Certified bond orders and spin correlations of a 2×5 ladder in the attractive Hubbard model

The 10 sites have one orbital each, and the 13 bonds are 1–2–3–4–5, 6–7–8–9–10, 1–6, 2–7, 3–8, 4–9 and 5–10. The Hamiltonian is H = −t Σ hᵢⱼ + U Σ nᵢ↑nᵢ↓, where hᵢⱼ = Σσ (c†ᵢσ cⱼσ + h.c.) hops along a bond. Here t = 1 and U = −2, so energies are in units of t.

Consider the lowest state of this finite lattice model with 10 electrons and total spin S = Sᶻ = 0, or the equal mixture if there are several. We bound its expectation values of 11 local operators X, such as h₁₆, n₃↑n₃↓ and S₁·S₆. A bond's order is ⟨hᵢⱼ⟩/2.

Bounds are rounded outwards (lower ones down, upper ones up). Ratios and percentages come from the printed numbers.

The one-electron levels are ±2.732, ±2, ±1, ±0.732 and 0 (twice), so 10 free electrons leave an open shell, with two in the two orbitals at 0. A Lanczos vector of spin 0 over 63,504 determinants shows that the lowest singlet has ⟨H⟩ ≤ −18.9605, against −18.4538 for the best determinant found, a correlation energy of 0.5067. So that singlet's ⟨X⟩ lies between the least and greatest values over all moments that obey its ceiling on ⟨H⟩, make ⟨A†B⟩ a positive semidefinite matrix, and have ⟨A†Z⟩ = 0 for Z = Σnᵢ − 10 and the total Sᶻ and S⁺. They are also invariant under spin rotations, particle–hole conjugation and the four permutations of the sites that preserve H. A and B run over 1, cᵢσ, nᵢ, nᵢ↑nᵢ↓, cᵢ↑cᵢ↓ and the spins Sᵢ and the families below, together with adjoints, spin-rotated images and i ↔ j.

level | added | moments | ⟨H⟩ ≥ | room under the ceiling | room/correlation energy | seconds for all X
1 | nᵢ↓cᵢ↑ on the 10 sites | 91 | −19.6871 | 0.7266 | 143% | 1.0
2 | c†ⱼ↓cᵢ↑cᵢ↓ on the 13 bonds; nᵢcⱼ↑ on the 13 bonds | 329 | −19.2671 | 0.3066 | 61% | 3.5
3 | c†ᵢσ cⱼσ′ and cᵢσ cⱼσ′ on the 13 bonds; c†ₖ↓cᵢ↑cᵢ↓ on the 14 pairs i, k two bonds apart; nᵢcₖ↑ on the 14 pairs i, k two bonds apart; Sᶻᵢcⱼ↑ + S⁻ᵢcⱼ↓ on the 13 bonds | 1221 | −19.1658 | 0.2053 | 41% | 37
4 | stationarity conditions, ⟨[H, A†B]⟩ = 0, true of any eigenstate, for A and B of the form cᵢ↑ or nᵢ↓cᵢ↑ | 1221 | −19.1598 | 0.1993 | 39% | 39

Each end of each interval on ⟨X⟩ has its own verified certificate.

X | level 1 | level 2 | level 3 | level 4 | symmetry-averaged trial state
h₁₂ | [0.32, 1.65] | [0.45, 1.54] | [0.560, 1.454] | [0.615, 1.388] | 1.014
h₁₆ | [0.13, 1.82] | [0.38, 1.70] | [0.509, 1.573] | [0.646, 1.483] | 1.075
h₂₃ | [0.47, 1.37] | [0.72, 1.31] | [0.809, 1.268] | [0.910, 1.183] | 1.069
h₂₇ | [−0.36, 1.36] | [−0.13, 1.17] | [−0.014, 1.027] | [0.141, 0.898] | 0.506
h₃₈ | [−0.45, 1.65] | [−0.04, 1.37] | [0.091, 1.222] | [0.384, 0.942] | 0.675
h₁₆ − h₂₇ | [−0.67, 1.68] | [−0.26, 1.29] | [−0.102, 1.121] | [0.276, 0.819] | 0.569
n₁↑n₁↓ | [0.23, 0.47] | [0.293, 0.422] | [0.303, 0.411] | [0.321, 0.379] | 0.351
n₃↑n₃↓ | [0.15, 0.46] | [0.232, 0.407] | [0.247, 0.388] | [0.273, 0.350] | 0.318
S₁·S₃ | [−0.37, 0.37] | [−0.32, 0.32] | [−0.096, 0.069] | [−0.089, 0.066] | −0.005
S₁·S₆ | [−0.40, 0.40] | [−0.32, 0.32] | [−0.196, −0.008] | [−0.156, −0.030] | −0.088
S₂·S₇ | [−0.40, 0.40] | [−0.32, 0.32] | [−0.109, 0.033] | [−0.093, 0.024] | −0.024

Level 4 proves that ⟨h₁₆⟩ > ⟨h₂₇⟩. Subtracting level 4's intervals of h₁₆ and h₂₇ would give [−0.252, 1.342], 2.94 times as wide as bounding the difference itself. Stationarity narrows the intervals by 6% for S₁·S₃ up to 56% for h₁₆ − h₂₇.

A worse trial state raises the ceiling. At level 3 the interval for h₂₇ then grows like this:

ceiling raised by | room | interval | width/√room
0 | 0.2053 | [−0.014, 1.027] | 2.3
0.2 | 0.4053 | [−0.227, 1.188] | 2.2
0.6 | 0.8053 | [−0.512, 1.394] | 2.1
3 | 3.2053 | [−1.312, 1.993] | 1.8

From the first row to the third, the width goes as the room to the power 0.44, near the ½ expected if the least energy at fixed ⟨X⟩ is quadratic in ⟨X⟩.